Casimir bounds for Fe₁₃ as a 13-site fragment of the face-centred cubic lattice

Sites 1, 2, 3, 5, 9, 11, 12, 13 are Fe³⁺ (s = 5/2); sites 4, 6, 7, 8, 10 are Fe²⁺ (s = 2). H = Σ J Sᵢ·Sⱼ over 18 bonds (model values, cm⁻¹):
J = 10 on 1–3, 1–4, 2–3, 2–4, 4–9, 5–10, 10–12, 10–13, 11–12, 11–13
J = 6 on 4–6, 8–10
J = −4 on 3–4, 5–7, 5–8, 6–9, 7–9, 10–11
Bound E₀, the lowest of its 5.2×10⁹ energies, by splitting H into solvable pieces.

Bounds, including those in the coupled state's steps, are rounded outwards (lower ones down, upper ones up). Gaps, the slack and its shares come from the printed numbers.

If H is a sum of pieces, E₀ is at least the sum of their lowest eigenvalues. S(A) sums the spins on the sites A, so S(A)² = Σ s(s+1) + 2Σ Sᵢ·Sⱼ. Two such spins of sizes a and b, coupled to c (written a ⊗ b → c), have S(A)·S(B) = [c(c+1) − a(a+1) − b(b+1)]/2. Images are under the 8 symmetries generated by (12 13), (1 2) and (1 12)(2 13)(3 11)(4 10)(5 9)(6 8).

Minimizing each bond, E₀ ≥ −4×10×(5/2)×(5/2 + 1) − 6×10×2×(5/2 + 1) − 6×4×2×(5/2) − 2×6×2×(2 + 1) = −962. That would need S₄·S(1,2,6,9) = −3×7 − 6 = −27, below its minimum −21.

A star is a site with some of its neighbours. A linear program shares the couplings among stars:
  6 S₄·S(1,2,6,9) ≥ −6×2×(19/2 + 1) = −126; likewise S₁₀·S(5,8,12,13)
  4 S₄·S(1,2,9) ≥ −4×2×(15/2 + 1) = −68; likewise S₁₀·S(5,12,13)
  10 S₃·S(1,2) ≥ −10×(5/2)×(5 + 1) = −150; likewise S₁₁·S(12,13)
  −4 S₃·S₄ ≥ −4×(5/2)×2 = −20; likewise S₁₀·S₁₁
  −4 S₅·S₇ ≥ −4×(5/2)×2 = −20; likewise S₇·S₉
  −4 S₅·S₈ ≥ −4×(5/2)×2 = −20; likewise S₆·S₉
Pairs in several pieces get their full J: 6 + 4 = 10 on 1–4, 4–9 (and pairs equivalent by symmetry). So E₀ ≥ −2×126 − 2×68 − 2×150 − 2×20 − 2×20 − 2×20 = −808. Triangles such as S(1,3,4)² gain nothing. Bicliques such as S(1,2)·S(3,4) gain nothing.

Any state's mean energy bounds E₀ from above. A collinear state with 3, 4, 10, 11 down satisfies every bond and gives −4×62.5 − 6×50 − 2×24 − 6×20 = −718. In a coupled state Sᵢ acts as gᵢS(A) (projection theorem), with g = 1 at first. Joining A to B adds the energy K times the product S(A)·S(B), where K = Σ J gᵢgⱼ over the bonds between them:
  Align S(1,2,6) to 7: g = 2/7 for s = 2 and 5/14 for s = 5/2.
  Align S(8,12,13) to 7: g = 2/7 for s = 2 and 5/14 for s = 5/2.
  S(8,12,13) with S₁₁, 7 ⊗ 5/2 → 9/2: product (24.75 − 56 − 8.75)/2 = −20, K = 2×10×(5/14) = 50/7, energy −1000/7; g scales by (56 − 20)/24.75 = 16/11 and −5/11.
  S₅ with S(8,11,12,13), 5/2 ⊗ 9/2 → 7: product (56 − 8.75 − 24.75)/2 = 11.25, K = −4×(32/77) = −128/77, energy −1440/77; g scales by (8.75 + 11.25)/56 = 5/14 and 9/14.
  S(5,8,11,12,13) with S₁₀, 7 ⊗ 2 → 5: product (30 − 56 − 6)/2 = −16, K = 10×(5/14) + 6×(144/539) − 4×(−45/154) + 2×10×(180/539) = 7019/539, energy < −208.356; g scales by (56 − 16)/30 = 4/3 and −1/3.
  S(5,8,10,11,12,13) with S₇, 5 ⊗ 2 → 7: product (56 − 30 − 6)/2 = 10, K = −4×(10/21) = −40/21, energy −400/21; g scales by (30 + 10)/56 = 5/7 and 2/7.
  S(1,2,6) with S₃, 7 ⊗ 5/2 → 9/2: product (24.75 − 56 − 8.75)/2 = −20, K = 2×10×(5/14) = 50/7, energy −1000/7; g scales by (56 − 20)/24.75 = 16/11 and −5/11.
  S(1,2,3,6) with S₉, 9/2 ⊗ 5/2 → 7: product (56 − 24.75 − 8.75)/2 = 11.25, K = −4×(32/77) = −128/77, energy −1440/77; g scales by (24.75 + 11.25)/56 = 9/14 and 5/14.
  S(1,2,3,6,9) with S₄, 7 ⊗ 2 → 5: product (30 − 56 − 6)/2 = −16, K = 2×10×(180/539) − 4×(−45/154) + 6×(144/539) + 10×(5/14) = 7019/539, energy < −208.356; g scales by (56 − 16)/30 = 4/3 and −1/3.
  S(1,2,3,4,6,9) with S(5,7,8,10,11,12,13), 5 ⊗ 7 → 12: product (156 − 30 − 56)/2 = 35, K = −4×(2/7)×(10/21) = −80/147, energy −400/21.
So E₀ ≤ −2×1000/7 − 2×1440/77 − 2×208.356 − 2×400/21 < −777.92, with S = 12.

method | certified E₀ | relative gap to −794.13
18 bonds | ≥ −962.00 | 21%
+ 75 stars | ≥ −808.00 | 1.7%
+ 6 triangles | ≥ −808.00 | 1.7%
+ 2 bicliques | ≥ −808.00 | 1.7%
+ mixtures of S(A)², S(B)², S(A)·S(B) on pairs, ≤ 6 connected sites, stars or bicliques (0.4 s) | ≥ −808.00 | 1.7%
SDP, ⟨O†O⟩ ≥ 0 for O linear in the spins (31 moments, <0.1 s) | ≥ −1030.64 | 30%
SDP, O quadratic (934 moments, 1 s) | ≥ −794.50 | 0.047%
collinear | ≤ −718.00 | 9.6%
coupled | ≤ −777.92 | 2.0%
matrix-product state (51 multiplets kept, S = 12, 4 s) | ≤ −794.13 | 0

Uncertified ⟨Sᵢ·Sⱼ⟩, averaged over images, in the matrix-product state (coupled state in brackets): −7.39 (−7.14) on 1–3, −5.55 (−5.34) on 1–4, 4.88 (4.68) on 3–4, −4.13 (−4.27) on 4–6, −5.45 (−5.71) on 4–9, 4.86 (4.76) on 5–7, 4.99 (4.68) on 5–8. The last split's slack, −794.13 + 808 = 13.87, divides among its pieces by how far their means in that state (from unrounded correlations) exceed their minima:
piece | mean | minimum | share with images
10 S₃·S(1,2) | −147.84 | −150 | 31%
6 S₄·S(1,2,6,9) | −124.1 | −126 | 27%
4 S₄·S(1,2,9) | −66.2 | −68 | 26%
−4 S₅·S₇ | −19.44 | −20 | 8%
−4 S₃·S₄ | −19.51 | −20 | 7%
−4 S₅·S₈ | −19.964 | −20 | 1%